Weighted clusters for the transverse-field Ising ferromagnet on a bond-depleted body-centred cubic lattice, J = (−1, −0.5, −0.4), h = 1.5

Spins 1/2 with Pauli matrices X, Y, Z sit on an infinite body-centred cubic lattice with 1/4 of its bonds removed. Its 3D cell has four sites (A, B1, B2, C), and B1(0,1,0) is B1 shifted by (0,1,0) cells. Each cell's twelve bonds form three symmetry classes:
class 1, J₁ = −1: A–B1, A–B1(0,1,0), A–B2, A–B2(1,1,1) (making sheets)
class 2, J₂ = −0.5: A–B1(0,0,−1), A–B1(1,1,0), A–B2(1,0,0), A–B2(1,1,0) (making sheets)
class 3, J₃ = −0.4: B1–C, B1–C(1,1,1), B2–C, B2–C(0,1,0) (making sheets)
H = Σ J ZᵢZⱼ − h Σ Xᵢ counts each bond once, with h = 1.5. Bound the ground-state energy per site, e.

Bounds are rounded outwards (lower ones down, upper ones up), and a tiny safety margin can shift even round values. Gaps and percentages come from the printed numbers.

Let z₁, z₂, z₃ be the means of ⟨ZZ⟩ over each class and x(A), x(B), x(C) those of ⟨X⟩ over each letter's sites. Then e = −z₁ − 0.5 z₂ − 0.4 z₃ − 0.375 x(A) − 0.75 x(B) − 0.375 x(C). A site's X term anticommutes with its half of its bonds, of norm 3 at an A site, 1.9 at a B site and 0.8 at a C site. Their squares add, so e ≥ −(1/4)√(1.5² + 3²) − (1/2)√(1.5² + 1.9²) − (1/4)√(1.5² + 0.8²) ≥ −2.4739.

Any state bounds e from above. These repeat a unit along the given cell vectors, perhaps with commuting or disjoint gates on top, so that interval arithmetic can evaluate them on the infinite lattice.
optimized unit | repeated by | e ≤
four unentangled spins | (1,0,0) (0,1,0) (0,0,1) | −2.2494
four spins with 12 commuting gates exp(−iθSᶻSᶻ), one a bond, in local axes | (1,0,0) (0,1,0) (0,0,1) | −2.2515
one 16-site cluster | (1,2,0) (1,0,0) (0,1,2) | −2.2509
one 16-site cluster joined by four 4-site gates | (1,2,0) (1,0,0) (0,1,2) | −2.2514

For Anderson's cluster bound, spread one cell's total couplings, −4 for z₁, −2 for z₂, −1.6 for z₃, −1.5 for x(A), −3 for x(B) and −1.5 for x(C), over the matching terms in a cluster, to make an operator W. Averaged over its symmetry copies, ⟨W⟩ = 4e in the ground state, so e ≥ λ/4 for its lowest eigenvalue λ. The weights can be tuned, and other terms added with weights that cancel over equivalent places, since neither changes that average. These are four of 34 clusters tried with tuned weights, each the best trade-off of bound and simplicity in its size range, except II, picked as a weaker contrast:
I, a class-3 bond with four of its eight neighbours: B1, C, A(−1,−1,0), B1(−1,−1,−1), A, A(0,−1,0)
II, a square with two of its 14 neighbours: A, B1(0,0,−1), C(1,1,0), B1(1,1,0), B2, B2(1,1,1)
III, a square with three of its 15 neighbours and one further site: A, B1, C, B2, A(−1,−1,0), B2(0,−1,0), B1(−1,−1,−1), A(−1,−2,−1)
IV, A with four of its eight neighbours and five further sites: A, B1(0,0,−1), B2(1,0,0), B1(1,1,0), B2(1,1,0), C(1,1,0), A(1,0,0), A(0,0,−1), A(1,1,0), A(0,−1,−1)

The table has certified lower bounds on e, with the number of free weights in brackets. The gap is from a row's best bound to the best trial state's energy, relative to that energy's magnitude, 2.2515.
cluster | sites | bonds by class | equal weights | tuned weights | added pair terms | added three-site terms | gap | seconds
I | 6 | 2+2+2 | −2.3174 | −2.2597 (4) | −2.2596 (8) | −2.2595 (19) | 0.36% | 0.2
II | 6 | 2+2+2 | −2.2725 | −2.2694 (1) | none free | none free | 0.80% | 0.2
III | 8 | 4+4+4 | −2.2578 | −2.2577 (1) | −2.2560 (4) | −2.2559 (16) | 0.20% | 0.7
IV | 10 | 8+4+4 | −2.2579 | −2.2538 (1) | none free | none free | 0.10% | 0.5
On IV, tuned weights close 64% of the gap from −2.2579, added pair terms none and added three-site terms none.

Number the sites of I from 1 to 6. Each row's terms share its weight evenly.
for | terms | equal weight | mean in a ground state of that W | tuned weight
z₁ | 1–5, 1–6 | −4 | 0.915 | −4
z₂ | 1–3 | −1 | 0.878 | −1.97
z₂ | 3–4 | −1 | 0.641 | −0.03
z₃ | 1–2 | −0.8 | 0.597 | −1.33
z₃ | 2–4 | −0.8 | 0.493 | −0.27
x(A) | 3 | −0.5 | 0.380 | −0.5
x(A) | 5, 6 | −1 | 0.309 | −1
x(B) | 1 | −1.5 | 0.301 | −2.94
x(B) | 4 | −1.5 | 0.740 | −0.06
x(C) | 2 | −1.5 | 0.773 | −1.5
Equal weights let x(B) be 0.301 on site 1 but 0.740 on the equivalent site 4. Tuning gives these two terms the weights −2.9 and −0.060, and both means become 0.424 in a mixture of the tuned W's lowest states. With these rounded weights, interval Cholesky factorization proves W ≥ −9.0387, so e ≥ −2.2597.

The best lower bound is the table's entry for IV with tuned weights, whose certificate isn't printed. So −2.2538 ≤ e ≤ −2.2515, which is 0.0021 to 0.0044 below the unentangled state's −2.2494. Quantum Monte Carlo on 864 sites at temperature 1/10 gives an uncertified −2.2510 ± 0.0005, which is 0.0005 above the upper bound, but within its error of it.
uncertified mean | optimum of cluster IV | best trial state | difference × coefficient in e
z₁ | 0.8780 | 0.8818 | −0.0038
z₂ | 0.8762 | 0.8809 | −0.0024
z₃ | 0.6390 | 0.6412 | −0.0009
x(A) | 0.2779 | 0.2682 | 0.0036
x(B) | 0.4101 | 0.4038 | 0.0047
x(C) | 0.7208 | 0.7184 | 0.0009
The last column adds up to 0.0021, which differs from cluster IV's gap of 0.0023 owing to rounding.

Retuning cluster IV, without added terms, at other values of h gives these bounds, beside some of its uncertified means:
h | e ≥ | x(A) | x(B) | x(C)
0 | −1.9001 | 0.00 | 0.00 | 0.00
0.5 | −1.9410 | 0.08 | 0.13 | 0.30
1 | −2.0609 | 0.17 | 0.27 | 0.55
2 | −2.5152 | 0.42 | 0.56 | 0.84
2.5 | −2.8481 | 0.62 | 0.71 | 0.91
3.5 | −3.6960 | 0.89 | 0.90 | 0.98
Used as a trial state at another h, the original ground state has energy e + (−0.25 x(A) − 0.5 x(B) − 0.25 x(C))(h − 1.5), which can't be below that row's bound. Since e ≤ −2.2515, h = 2 gives 0.25 x(A) + 0.5 x(B) + 0.25 x(C) ≤ (−2.5152 + 2.2515)/(−0.5) ≤ 0.528 and h = 1 gives 0.25 x(A) + 0.5 x(B) + 0.25 x(C) ≥ (−2.0609 + 2.2515)/0.5 ≥ 0.381.